The lowest D level of three bosons on a centre of charge 10, by projecting the repulsion

Three identical spinless bosons of unit mass and charge −1 move around a fixed charge Z = 10. In the continuum and in atomic units, H = Σᵢ(pᵢ²/2 − 10/rᵢ) + Σᵢ<ⱼ 1/rᵢⱼ. The sector D has L = 2 and even parity, with multiplets at E₁ ≤ E₂ ≤ …. Enclose E₁.

Bounds and ranges are rounded outwards (lower ends down, upper ends up), with the blocks' levels rounded down. The shares kept and each step's gap come from the printed numbers.

Without repulsion the orbitals lie at −50/n², and D begins with 1s²3d at −105.556; 1s²4d at −103.125. So E₁ ≥ −105.556. As Z → ∞ the lowest level becomes 1s²3d. The hydrogenic Slater integrals of 1s²3d, in units of Z, are F⁰ = 5/8 for 1s²; F⁰ = 1819/16384, G² = 81/65536 for 1s3d.

For a projector P on pair functions, Cauchy–Schwarz gives 1/r₁₂ ≥ P(P r₁₂ P)⁻¹P (Bazley). With a single function this replaces ⟨1/r₁₂⟩ by 1/⟨r₁₂⟩. At Z = 10 the three pairs of 1s²3d D are:
pair | number | ⟨1/r₁₂⟩ | ⟨r₁₂⟩ | share kept
1s² S | 1 | F⁰ = 6.250 | 0.2188 | 73%
1s3d D | 2 | F⁰ + G²/5 = 1.113 | 1.061 | 85%
Summed over pairs, that keeps 6.46 of a repulsion of 8.48.

Let P cover all pairs from 1s, 3d, so that a boson outside this set feels no repulsion. Lower all omitted orbitals of each l to the first of them, written for instance ≥4d (Fox). This comparison Hamiltonian splits into blocks. The inner block, with all three in the set, has three states, starting at −99.100. The others have infinitely degenerate levels. Here are the lowest few, one for each symmetry of the core, which is named by its largest component:
1s² S + ≥4d: −95.429 − 50/16 ≥ −98.554
1s + ≥2p, ≥2p: −50.000 − 50/4 − 50/4 ≥ −75.000
No such block undercuts −99.100, so E₁ ≥ −99.100.

Next we add hydrogenic shells or compact orbitals r^(l+j) exp(−20r), j = 0, 1, …, whose one-boson levels are also replaced by lower bounds. Compact (1,1) means one s and one p in all. At each step E₁ lies above the lesser of the two block columns, and below full CI in the same orbitals, all verified in interval arithmetic. Gaps are relative to 8.104, the best CI energy's rise above −105.556, and times leave out the integrals and the other moves.
step | added | states | inner block's lowest level | lowest other block | CI | gap | seconds | other moves tried, and their gaps
1 | 1s, 3d | 3 | −99.100 | S + ≥4d at −98.554 | −97.080 | 25% | 0.03 | –
2 | compact (1,1) | 10 | −98.055 | S + ≥4d at −97.509 | −97.145 | 11% | 0.01 | 4d: 22%
3 | compact (2,2,1) | 52 | −97.791 | S + ≥4d at −97.246 | −97.212 | 7.1% | 0.02 | 4d: 8.5%
4 | 4d | 92 | −97.757 | S + ≥5d at −96.121 | −97.396 | 4.5% | 0.02 | compact (3,3,2,1): 5.9%; 4f: 7.1%
5 | compact (3,3,2,1) | 288 | −97.675 | S + ≥5d at −96.048 | −97.417 | 3.2% | 0.09 | 5d: 4.1%; 4f: 4.4%
6 | compact (5,4,3,2) | 741 | −97.632 | S + ≥5d at −96.015 | −97.426 | 2.5% | 0.08 | 5d: 2.9%; 4f: 3.1%
7 | compact (7,6,5,4,3) | 3467 | −97.575 | S + ≥5d at −95.982 | −97.436 | 1.7% | 0.2 | 5d: 2.2%; 4f: 2.5%
8 | 5d | 4003 | −97.567 | S + ≥6d at −95.371 | −97.447 | 1.5% | 0.3 | 4f: 1.7%
9 | 6d | 4597 | −97.563 | S + ≥7d at −95.003 | −97.450 | 1.4% | 0.3 | 4f: 1.4%
10 | 7d | 5254 | −97.562 | S + ≥8d at −94.764 | −97.452 | 1.4% | 0.4 | 4f: 1.4%
Thus −97.562 ≤ E₁ ≤ −97.452, from step 10.

These diagnostics are uncertified, and use unrounded values. The last CI state's repulsion of 7.72 comes mainly from the pair symmetries below. The fourth column is the share that the projection misses in each step's own CI state. The last is how far the lowest inner level, whichever state that then is, falls if this symmetry's repulsion is dropped.
symmetry | pairs | repulsion | missed at steps 1–10 | fall
S | 1.00 | 5.94 | 27%, 6.5%, 3.2%, 3.2%, 2.3%, 1.8%, 1.3%, 1.3%, 1.3%, 1.3% | 6.02
D | 2.00 | 1.78 | 15%, 15%, 14%, 4.9%, 3.8%, 2.8%, 1.2%, 1.0%, 0.93%, 0.89% | 1.98
In all 0.090 is missed, 83% of it in S pairs, against a last gap of 0.110. Traces aside, the CI state (in brackets, the inner block's) has 2.000 (2.000) s and 1.000 (1.000) d bosons, and in unscreened orbitals it includes 91.0% (92.2%) 1s²3d, 7.9% (6.6%) 1s²4d and 0.51% (0.37%) 1s²5d.

The D continuum starts at the lowest S level of two bosons, which a separate calculation puts in [−93.91, −93.90]. So E₁ is bound by 3.54 to 3.67. With the inner block's next level in place of its lowest, the lower bound on E₂ first clears −97.452 at step 3, with −97.246, and reaches −96.002 at step 10, which proves E₂ − E₁ ≥ 1.450.

Beyond first order, Δ = E₁ + (19/18)Z² − 0.84754Z lies in [−0.482, −0.371]. Projection and CI at other charges give:
Z = 6 (1s, 3d–5d + 25 compact): E₁ in [−33.344, −33.291], Δ in [−0.430, −0.376]
Z = 18 (1s, 3d–7d + 25 compact): E₁ in [−327.330, −327.109], Δ in [−0.586, −0.364]